The spin population of N in quartet MgN from energy bounds alone

MgN has a bond of 2.09 Å, with z pointing from Mg to N. Ĥ is the Coulomb Hamiltonian of 7 electrons (12 more are frozen) in 8 orbitals: 5σ² 6σ² 7σ¹ 2π² of Hartree–Fock (ROHF) in cc-pVTZ, and the 3 virtual combinations closest to the ANO-RCC-MB space. Its rounded integrals define a finite-basis problem, not the continuum one. Energies are in mEh, with totals counted from E(ROHF) = −253.996 Eh. The spin-averaged Fock levels are 5σ −889 (89% on N), 6σ −371 (85% on N), 7σ −125 (92% on Mg), 2π −115 (97% on N), 3π 92 (97% on Mg) and 8σ 234 (82% on Mg). Percentages are uncertified weights of orbitals on atoms and, below, of vectors in excitations i → a of the ROHF determinant (only the largest are listed).

ψ is the lowest of 352 ⁴A₂ states (in C₂v), and A is the spin population of N, n↑ − n↓ on that atom for the largest S_z. Operators are projected on these states. Atomic orbitals are the valence ANO-RCC-MB functions, projected on the active orbitals and Löwdin-orthogonalized. Enclose ⟨A⟩ in ψ from the concavity of the lowest energy of Ĥ + λA, using a sharp floor under the second level and these trial states, found anew at each λ in fixed orbitals: configuration interaction truncated by excitation rank. Bounds are rounded outwards. Widths are taken from the printed bounds; other table entries, intermediate steps and diagnostics use unrounded values.

As exceptions, the worked example's bounds on ⟨A⟩, its δ, each λ* and ratios quoted in the text come from the printed numbers. The Ritz bound U is rounded up, and Temple's L down.

Shell by shell, ROHF gives 0.0803 (7σ) + 2×0.9653 (2π) ≈ 2.011. A's spectrum lies between A₋ = −1 and A₊ = 4. With ψ as a trial state, the lowest ⁴A₂ level of Ĥ + λ(A − 2.01) obeys E₀(λ) ≤ E₀(0) + λ(⟨A⟩ − 2.01). So ⟨A⟩ is enclosed by a Ritz bound U ≥ E₀(0) and Temple's L = E − σ²/(β − E) ≤ E₀(±λ), where E and σ are a trial state's mean energy and spread. β is the second level (at λ = 0, 66% 6σ → 7σ) rounded down, and is proved by an untimed Cholesky factorization after lifting the lowest state. λ is in mEh.

CISDT (220 functions) has U = −23.295. At λ = 10, L = −21.6523 − 5.9602²/(79 + 21.6523) ≈ −22.006, so ⟨A⟩ ≥ 2.01 + (−22.006 + 23.295)/10 ≈ 2.13. At λ = −10, L = −25.5465 − 6.7209²/(67 + 25.5465) ≈ −26.035, so ⟨A⟩ ≤ 2.01 + (−23.295 + 26.035)/10 ≈ 2.29.
λ | E | σ | β | L | ⟨A⟩
−50 | −41.170 | 9.46 | 46 | −42.197 | ≤ 2.39
−20 | −28.442 | 7.29 | 61 | −29.036 | ≤ 2.30
−10 | −25.547 | 6.72 | 67 | −26.035 | ≤ 2.29
−5 | −24.342 | 6.48 | 70 | −24.788 | ≤ 2.31
−2 | −23.696 | 6.35 | 72 | −24.118 | ≤ 2.43
0 | −23.295 | 6.28 | 73 | −23.705 | –
2 | −22.919 | 6.20 | 74 | −23.317 | ≥ 1.99
5 | −22.400 | 6.10 | 76 | −22.779 | ≥ 2.11
10 | −21.652 | 5.96 | 79 | −22.006 | ≥ 2.13
20 | −20.577 | 5.78 | 86 | −20.891 | ≥ 2.13
50 | −20.390 | 5.99 | 108 | −20.670 | ≥ 2.06

Summed over excited states, the uncertified curvature −E₀″(0) is χ = 2×0.491²/97 (66% 6σ → 7σ) + 2×0.200²/226 (35% 2π → 3π) + 2×0.156²/268 (35% 2π → 3π) + … ≈ 0.00609. If the uncertainty δ = U − L(0) = 0.410 and χ stayed constant, ±λ would give a width of 2δ/λ + χλ, which is least, 0.14, at λ* = √(0.820/0.00609) ≈ 12. Of the actual 0.16, rounding aside, about 55% comes from the errors of L, 42% from curvature and the rest from the error of U.

For each trial space, trying round λ in a range set by λ*, the excitation gap and A's spread, and with the width in units of 0.193, the distance from ROHF's 2.011 to the uncertified true 2.204:
trial | dimension | ms each | δ | λ* | best λ tried | lower | upper | width
ROHF | 1 | <0.1 | 210 | 260 | ±100 | 0.5 | A₊ | 18
CIS | 14 | 0.1 | 170 | 240 | 100, −200 | 0.4 | 3.9 | 18
CISD | 83 | 0.2 | 17 | 75 | 50, −200 | 1.8 | 2.9 | 5.7
CISDT | 220 | 1 | 0.41 | 12 | ±10 | 2.13 | 2.29 | 0.83
CISDTQ | 330 | 3 | 0.036 | 3.4 | ±5 | 2.182 | 2.228 | 0.24

From CISDT to CISDTQ, δ shrinks 11-fold and the width 3.5-fold. The ROHF value, 2.0108, is first excluded by CISDT, and CISDTQ proves that correlation in this space raises ⟨A⟩ by 0.171 to 0.218. ⟨A⟩ is positive, as ROHF is the first to prove. Of the uncertified shift, 0.193, changes of spin occupation (chiefly 6σ +0.058, 7σ −0.067, 2π −0.017, 3π +0.014 and 8σ +0.008) supply 0.033. The other 0.160 is off-diagonal, A_pq times the spin density matrix, with its largest terms from 6σ–7σ (2×0.252×0.142 ≈ 0.072), 6σ–8σ (2×0.221×0.127 ≈ 0.056) and 5σ–8σ (2×0.297×0.0568 ≈ 0.034).

Varying Mg–N, with new orbitals, CISDTQ gives:
Mg–N | ROHF value | β − U | δ | λ | lower | upper
1.80 Å | 1.95 | 120 | 0.022 | ±5 | 2.013 | 2.042
2.09 Å | 2.01 | 96 | 0.036 | ±5 | 2.182 | 2.228
2.40 Å | 2.14 | 76 | 0.042 | ±5 | 2.508 | 2.565

So ⟨A⟩ rises at each step from 1.80 Å to 2.40 Å.